BeB⁸⁺ at a bond length of 0.25: bounding the mean of (2z² − x² − y²)/2 from both sides by a moment bootstrap

An electron moves around two fixed nuclei on the z axis: A, of charge 5, at z = −0.125, and B, of charge 4, at z = 0.125. The boron nucleus is A, not B. The electron's distances are a from A and b from B. E is the ground-state energy. In atomic units, without the constant Coulomb energy between A and B,
  H = −∇²/2 + V, with V = −5/a − 4/b.
Take it as known from a trial state that E ≤ −28.4035. The trial state's other means are not bounds, however. The task is to bound the mean of (2z² − x² − y²)/2 in the exact state, without a basis set.

Use the prolate spheroidal coordinates λ = 4(a + b) and μ = 4(a − b), and let p = λ² − μ², so that λ ≥ 1, −1 ≤ μ ≤ 1 and V = 8μ/p − 72λ/p. The lowest state is unique and has no nodes, so it is a function of λ and μ. With Δ = ∇²,
  |∇λ|² = 64(λ² − 1)/p, |∇μ|² = 64(1 − μ²)/p, ∇λ·∇μ = 0, Δλ = 128λ/p, Δμ = −128μ/p.
The quantity to bound is the mean of O = 1/128 − λ²/128 − μ²/128 + 3λ²μ²/128. In the trial state, which comes from a large variational calculation, this mean is about 0.0065 (computed).

Let ψ be the lowest state, ⟨X⟩ the mean of X with weight |ψ|², and g = ∇ ln ψ. For any function f, ⟨f(H − E)⟩ = 0, which after integrating by parts reads
  ⟨f|g|²/2 + f(V − E) − Δf/4⟩ = 0.
For any vector field Y, integrating by parts gives
  ⟨Y·g + div Y/2⟩ = 0,
where div(h∇v) = ∇h·∇v + hΔv. Here Y and ∇f must stay bounded near the charges, have no jumps, and grow at most like a power, so that no boundary term is left. The bootstrap keeps a few of these identities, forgets that they come from a wave function, and allows any probability distribution of the configuration and of g that satisfies them. The bound is the most extreme mean of any allowed distribution. An identity that this distribution already satisfies can't improve it alone. One that it violates may not either, if other distributions tie with it. To prove a bound, add the identities with multipliers, so that f and Y become sums. Completing the square in g gives
  ⟨f(V − E) − Δf/4 + div Y/2 − |Y|²/(2f)⟩ ≤ 0, provided that f ≥ 0.
As f ≥ 0, this stays true with E raised to −28.4035. Call the function in these brackets U. Then if O + U ≥ C everywhere, ⟨O⟩ ≥ C, and if O − U ≤ C everywhere, ⟨O⟩ ≤ C. “Proved” means that this was verified rigorously for all configurations by Bernstein subdivision. Proved bounds are rounded outwards. Limits are for ε → 0⁺, and a vanishing probability can still add to a mean that is large there. The distributions are rounded, so they meet even the kept identities only to within about 3% of their terms.

Each round scans a list of 26 simple identities (27 for the upper bound) for single additions, taking each f with its matching Y. It also looks for groups, by adding all the identities up to some degree and, if they gain, dropping the least useful in turn. It sets aside additions that gain too little, are numerically doubtful, or would bring more than 6 new identities or 14 in all. Of the rest it keeps the one with the largest estimate of ln(old gap/new gap)/(n + 1), even if another has a better bound. Here n is the number of identities added, and the gap is to the trial state's mean of O. Any other additions shown are picked afterwards, and only if their bounds are worse and don't nearly tie. The tests on the distributions also come afterwards, and play no part in the choice.

First the lower bound. Start with (1) and (2):
  (1) f = 1: ⟨|g|²⟩/2 + 8⟨μ/p⟩ − 72⟨λ/p⟩ − E = 0.
  (2) Y = ∇λ: ⟨∇λ·g⟩ + 64⟨λ/p⟩ = 0.
No bound is found with these alone, so the search first adds (3) and (4):
  (3) f = λ³: ⟨λ³|g|²⟩/2 + 96⟨λ/p⟩ − 192⟨λ³/p⟩ − 72⟨λ⁴/p⟩ + 8⟨λ³μ/p⟩ − E⟨λ³⟩ = 0.
  (4) Y = λ³∇λ: ⟨λ³∇λ·g⟩ + 160⟨λ⁴/p⟩ − 96⟨λ²/p⟩ = 0.
With f = 0.00019λ³ − 0.00005 and Y = (0.0003 + 0.00017λ³)∇λ, ⟨O⟩ ≥ −0.046 is proved.

Round 1. Some of the candidate identities:
  (5) Y = ∇μ: ⟨∇μ·g⟩ − 64⟨μ/p⟩ = 0.
  (6) Y = λμ²∇λ: ⟨λμ²∇λ·g⟩ + 96⟨λ²μ²/p⟩ − 32⟨μ²/p⟩ = 0.
  (7) Y = λ∇λ: ⟨λ∇λ·g⟩ + 96⟨λ²/p⟩ − 32⟨1/p⟩ = 0.
Adding identities to those kept so far would give (computed):
  (5): ⟨O⟩ ≥ −0.044
  (6): ⟨O⟩ ≥ −0.025
  (7): ⟨O⟩ ≥ −0.040
Keep (6). With f = 0.00146 + 0.00014λ³ and Y = (0.0008 + 0.00013λ³ + 0.0013λμ²)∇λ, ⟨O⟩ ≥ −0.026 is proved.
The allowed distribution with the smallest ⟨O⟩ is about this one (computed), which no wave function has:
  probability 0.819 at λ = 2.42, μ = −0.02 (0.30 from A), with g = −0.768∇λ
  probability 0.11 at λ = 1, μ = −0.3 (between A and B, 0.088 from A), with g = −0.654∇λ
  probability 0.071 at λ = 2.3, μ = −1 (on the axis, 0.16 from A), with g = −1.7∇λ
  probability 3.3ε³ at λ = 1/ε + 1, μ = 0 (far away, in the midplane), with g = −0.929∇λ
  probability 0.29ε at λ = 1, μ = ε − 1 (at A), with g = −1.39∇λ

Round 2. Some of the candidate identities, tested on this distribution with E = −28.4035:
  (8) Y = μ∇μ: ⟨μ∇μ·g⟩ + 32⟨1/p⟩ − 96⟨μ²/p⟩ = 0.
    Here the left side is 0 + 13.5 − 16.6 ≈ −3.1.
  (5) as above.
    Here the left side is 0 + 12.8 ≈ 12.8.
  (7) as above.
    Here the left side is −99 + 113 − 14 ≈ 0.
Adding identities to those kept so far would give (computed):
  (8): ⟨O⟩ ≥ −0.024
  (5): ⟨O⟩ ≥ −0.022
  (5) and (8): ⟨O⟩ ≥ −0.014
  (7): no gain (meaning under about 1% of what is left to gain)
Keep (5) and (8). With f = 0.028 + 0.00004λ³ and Y = (0.0232 + 0.00002λ³ + 0.0024λμ²)∇λ + (0.0035 − 0.006μ)∇μ, ⟨O⟩ ≥ −0.015 is proved.
The allowed distribution with the smallest ⟨O⟩ is about this one (computed), which no wave function has:
  probability 0.883 at λ = 1.84, μ = −0.19 (0.21 from A), with g = −0.831∇λ − 0.16∇μ
  probability 0.069 at λ = 3.2, μ = −1 (on the axis, 0.28 from A), with g = −1.08∇λ − 0.324∇μ
  probability 0.048 at λ = 5.4, μ = 0 (in the midplane), with g = −0.768∇λ − 0.1∇μ
  probability 0.13ε at λ = 1 + ε, μ = 1 (at B), with g = −0.914∇λ + 0.089∇μ
  probability 0.1ε at λ = 1, μ = ε − 1 (at A), with g = −0.914∇λ − 0.339∇μ

Round 3. Some of the candidate identities, tested on this distribution with E = −28.4035:
  (9) f = λμ²: ⟨λμ²|g|²⟩/2 − 32⟨λ/p⟩ + 64⟨λμ²/p⟩ − 72⟨λ²μ²/p⟩ + 8⟨λμ³/p⟩ − E⟨λμ²⟩ = 0.
    Here the left side is 9.2 − 20.3 + 10.0 − 16.1 − 0.10 + 7.9 ≈ −9.4.
  (7) as above.
    Here the left side is −89 + 109 − 12 ≈ 8.
  (10) Y = λ²∇λ: ⟨λ²∇λ·g⟩ + 128⟨λ³/p⟩ − 64⟨λ/p⟩ = 0.
    Here the left side is −229 + 289 − 41 ≈ 19.
  (11) Y = λμ∇μ: ⟨λμ∇μ·g⟩ + 32⟨λ/p⟩ − 96⟨λμ²/p⟩ = 0.
    Here the left side is 0.9 + 20.3 − 15.0 ≈ 6.2.
  (12) Y = λ²∇μ: ⟨λ²∇μ·g⟩ − 64⟨λ²μ/p⟩ = 0.
    Here the left side is −9.1 + 14.8 ≈ 5.7.
Adding identities to those kept so far would give (computed):
  (9): ⟨O⟩ ≥ −0.0073
  (7): ⟨O⟩ ≥ −0.0116
  (10): ⟨O⟩ ≥ −0.0121
  (11): ⟨O⟩ ≥ −0.0080
  (12): no gain
Keep (9). With f = 0.01307 + 0.000108λ³ − 0.0009λμ² and Y = (0.0106 + 0.0001λ³ + 0.0008λμ²)∇λ + (0.0016 − 0.003μ)∇μ, ⟨O⟩ ≥ −0.0078 is proved.

Round 4. Some of the candidate identities:
  (13) Y = μ²∇λ: ⟨μ²∇λ·g⟩ + 64⟨λμ²/p⟩ = 0.
  (14) f = μ: ⟨μ|g|²⟩/2 + 32⟨μ/p⟩ − 72⟨λμ/p⟩ + 8⟨μ²/p⟩ − E⟨μ⟩ = 0.
  (15) Y = μ∇λ: ⟨μ∇λ·g⟩ + 64⟨λμ/p⟩ = 0.
  (16) f = μ²: ⟨μ²|g|²⟩/2 − 32⟨1/p⟩ + 96⟨μ²/p⟩ − 72⟨λμ²/p⟩ + 8⟨μ³/p⟩ − E⟨μ²⟩ = 0.
  (17) Y = λ∇μ: ⟨λ∇μ·g⟩ − 64⟨λμ/p⟩ = 0.
Adding identities to those kept so far would give (computed):
  (7): ⟨O⟩ ≥ −0.0070
  (14) and (15): ⟨O⟩ ≥ −0.0049
  (12): ⟨O⟩ ≥ −0.0072
  (17): no gain
  (13) and (16): ⟨O⟩ ≥ −0.0022
Keep (13) and (16). Leaving one of them out would give, for example (computed):
  (13) alone: ⟨O⟩ ≥ −0.0071
  (16) alone: ⟨O⟩ ≥ −0.0037
With f = 0.01385 + 0.006μ² + 0.000114λ³ − 0.0043λμ² and Y = (0.0118 + 0.0014μ² + 0.0001λ³ − 0.00154λμ²)∇λ + (0.00177 − 0.0025μ)∇μ, ⟨O⟩ ≥ −0.0025 is proved.

Now the upper bound. Start with (1) and (2).
No bound is found with these alone, so the search first adds (3) and (4).
With f = 0.00025λ³ − 0.0002 and Y = (0.0003 + 0.0002λ³)∇λ, ⟨O⟩ ≤ 0.141 is proved.

Round 1. Adding identities to those kept so far would give (computed):
  (17): no gain
  (11): ⟨O⟩ ≤ 0.074
  (5): no gain
Keep (11). With f = 0.0045 + 0.00025λ³ and Y = (0.004 + 0.0002λ³)∇λ − 0.003λμ∇μ, ⟨O⟩ ≤ 0.076 is proved.
The allowed distribution with the largest ⟨O⟩ is about this one (computed), which no wave function has:
  probability 0.58 at λ = 1.35, μ = −0.48 (0.11 from A), with g = −0.878∇λ − 0.38∇μ
  probability 0.42 at λ = 3.34, μ = −1 (on the axis, 0.29 from A), with g = −0.829∇λ − 0.725∇μ

Round 2. Some of the candidate identities, tested on this distribution with E = −28.4035:
  (5) as above.
    Here the left side is −6.8 + 13.8 ≈ 7.0.
  (15) as above.
    Here the left side is 30.4 − 23.9 ≈ 6.5.
  (6) as above.
    Here the left side is −79.7 + 59.0 − 4.0 ≈ −24.7.
  (9) as above.
    Here the left side is 33.6 − 20.2 + 16.1 − 44.2 − 1.5 + 45.0 ≈ 28.8.
Adding identities to those kept so far would give (computed):
  (5): ⟨O⟩ ≤ 0.061
  (15): ⟨O⟩ ≤ 0.071
  (6): ⟨O⟩ ≤ 0.056
  (6) and (9): ⟨O⟩ ≤ 0.044
Keep (6) and (9). With f = 0.0024 + 0.000123λ³ + 0.0013λμ² and Y = (0.003 + 0.00011λ³ − 0.00006λμ²)∇λ − 0.0013λμ∇μ, ⟨O⟩ ≤ 0.045 is proved.
The allowed distribution with the largest ⟨O⟩ is about this one (computed), which no wave function has:
  probability 0.702 at λ = 1.57, μ = −0.26 (0.16 from A), with g = −1.13∇λ − 0.18∇μ
  probability 0.29 at λ = 2.94, μ = −1 (on the axis, 0.24 from A), with g = −0.601∇λ − 0.409∇μ
  probability 0.008 at λ = 9.2, μ = −1 (on the axis, 1.0 from A), with g = −0.8∇λ − 0.11∇μ
  probability 0.18ε at λ = 1, μ = ε − 1 (at A), with g = −0.798∇λ − 0.34∇μ

Round 3. Some of the candidate identities, tested on this distribution with E = −28.4035:
  (5) as above.
    Here the left side is −3.1 + 13.1 ≈ 10.0.
  (18) f = λ: ⟨λ|g|²⟩/2 − 32⟨λ/p⟩ − 72⟨λ²/p⟩ + 8⟨λμ/p⟩ − E⟨λ⟩ = 0.
    Here the left side is 39.3 − 21.2 − 82.6 − 2.6 + 57.6 ≈ −9.5.
  (8) as above.
    Here the left side is 0.8 + 13.5 − 14.2 ≈ 0.1.
  (7) as above.
    Here the left side is −85 + 110 − 13 ≈ 12.
Adding identities to those kept so far would give (computed):
  (5), (8) and (18): ⟨O⟩ ≤ 0.020
  (5): ⟨O⟩ ≤ 0.038
  (7) and (18): ⟨O⟩ ≤ 0.036
  (7): ⟨O⟩ ≤ 0.038
Keep (5), (8) and (18). Leaving one of them out would give, for example (computed):
  (5) and (18) alone: ⟨O⟩ ≤ 0.030
  (5) and (8) alone: ⟨O⟩ ≤ 0.038
With f = 0.02017 − 0.002λ + 0.00019λ³ + 0.0022λμ² and Y = (0.0157 + 0.00017λ³ − 0.00002λμ²)∇λ + (0.0027 − 0.007μ + 0.0011λμ)∇μ, ⟨O⟩ ≤ 0.0208 is proved.
The allowed distribution with the largest ⟨O⟩ is about this one (computed), which no wave function has:
  probability 0.424 at λ = 2.41, μ = −0.04 (0.30 from A), with g = −∇λ − 0.16∇μ
  probability 0.35 at λ = 1.27, μ = −0.49 (0.098 from A), with g = −0.858∇λ − 0.291∇μ
  probability 0.1 at λ = 4.4, μ = −1 (on the axis, 0.43 from A), with g = −0.808∇λ − 0.13∇μ
  probability 0.1 at λ = 1.5, μ = 1 (on the axis, 0.063 from B), with g = −0.769∇λ + 0.13∇μ
  probability 0.026 at λ = 1.76, μ = −1 (on the axis, 0.095 from A), with g = −0.77∇λ − 0.36∇μ

Round 4. Some of the candidate identities, tested on this distribution with E = −28.4035:
  (15) as above.
    Here the left side is 6.63 − 5.85 ≈ 0.78.
  (19) f = λμ: ⟨λμ|g|²⟩/2 + 8⟨λμ²/p⟩ − 72⟨λ²μ/p⟩ − E⟨λμ⟩ = 0.
    Here the left side is −10.9 + 2.0 + 13.1 − 16.9 ≈ −12.7.
  (20) Y = λμ∇λ: ⟨λμ∇λ·g⟩ + 96⟨λ²μ/p⟩ − 32⟨μ/p⟩ = 0.
    Here the left side is 25.1 − 17.5 + 2.1 ≈ 9.7.
  (21) Y = μ²∇μ: ⟨μ²∇μ·g⟩ + 64⟨μ/p⟩ − 128⟨μ³/p⟩ = 0.
    Here the left side is −0.87 − 4.20 − 4.12 ≈ −9.19.
  (13) as above.
    Here the left side is −13.5 + 15.6 ≈ 2.1.
  (17) as above.
    Here the left side is −6.38 + 5.85 ≈ −0.53.
Adding identities to those kept so far would give (computed):
  (15): no gain
  (19) and (20): ⟨O⟩ ≤ 0.0195
  (21): ⟨O⟩ ≤ 0.0173
  (13): ⟨O⟩ ≤ 0.0146
  (17): no gain
Keep (13). With f = 0.02284 − 0.0025λ + 0.00014λ³ + 0.0025λμ² and Y = (0.016 + 0.005μ² + 0.00012λ³ − 0.001λμ²)∇λ + (0.0029 − 0.0003μ − 0.00318λμ)∇μ, ⟨O⟩ ≤ 0.0149 is proved.

Together, −0.0025 ≤ ⟨O⟩ ≤ 0.0149.